The saturation field of the spin-1 Heisenberg ladder with unequal legs, and with single-ion anisotropy

Each cell n ∈ ℤ has spins aₙ and bₙ of length 1 (ħ = 1), and

H = H₀ − h Sᶻ_total, with H₀ = Σₙ [aₙ·aₙ₊₁ + 0.25 bₙ·bₙ₊₁ + 0.75 aₙ·bₙ + (aᶻₙ)² + (bᶻₙ)²].

Bracket h_sat, the least h at which the polarized state is a ground state.

Upper bounds are rounded up.

The polarized state has ⟨H₀⟩ = 3 × 1 + 0.25 × 1 + 0.75 × 1 = 4 per cell. A magnon (one spin lowered by a step) of momentum k costs an eigenvalue of h + T, where the Hermitian matrix T has

T_aa = −3.75 + 2 cos k, T_bb = −2.25 + 0.5 cos k, T_ab = 0.75.

With u = cos k, det(h + T) = h² + 2.5uh − 6h + u² − 6.375u + 7.875. This is (h − 1)(h − 2.5) at k = 0 and h² − 8.5h + 15.25 at k = π. Over all k, the largest root in h occurs at k = π. Below it a magnon lowers the energy, so h_sat ≥ h₁ = (17 + 3√5)/4 ≈ 5.92705.

For each spin let ν = s − Sᶻ and β = S⁺/√(2s). Then, summing the quadratic form over sites, H = const + β†(h + T)β + V, with

V = Σₙ [ν(aₙ)ν(aₙ₊₁) + 0.25 ν(bₙ)ν(bₙ₊₁) + 0.75 ν(aₙ)ν(bₙ) + (h − 1.75) ν(aₙ)(ν(aₙ) − 1)/2 + (h − 0.25) ν(bₙ)(ν(bₙ) − 1)/2].

Every part is nonnegative at h₁, so h_sat = h₁ exactly.

For comparison, H is the sum of the translates of

K = a₁·a₂ + (1/4) b₁·b₂ + (3/8) (a₁·b₁ + a₂·b₂) + (1/2) [(aᶻ₁)² + (aᶻ₂)² + (bᶻ₁)² + (bᶻ₂)²] − h[(1/2) (aᶻ₁ + aᶻ₂ + bᶻ₁ + bᶻ₂)],

whose polarized state lies below all its states with 1, 2, 3 and 4 magnons beyond h ≈ 5.927051, 4.625, 3.773 and 3.002 respectively (no larger number needs more than the highest of these), so h_sat ≤ 5.92706.

With coupling g on (aᶻₙ)² + (bᶻₙ)², the cluster a₁…b₃ confirms each h₁ as h_sat to 0.00001:

g | h₁ | reached at
−1 | (9 + 3√5)/4 ≈ 3.9271 | k = π
0.25 | (14 + 3√5)/4 ≈ 5.1771 | k = π
0.5 | (15 + 3√5)/4 ≈ 5.4271 | k = π
1.5 | (19 + 3√5)/4 ≈ 6.4271 | k = π
2 | (21 + 3√5)/4 ≈ 6.9271 | k = π
3 | (25 + 3√5)/4 ≈ 7.9271 | k = π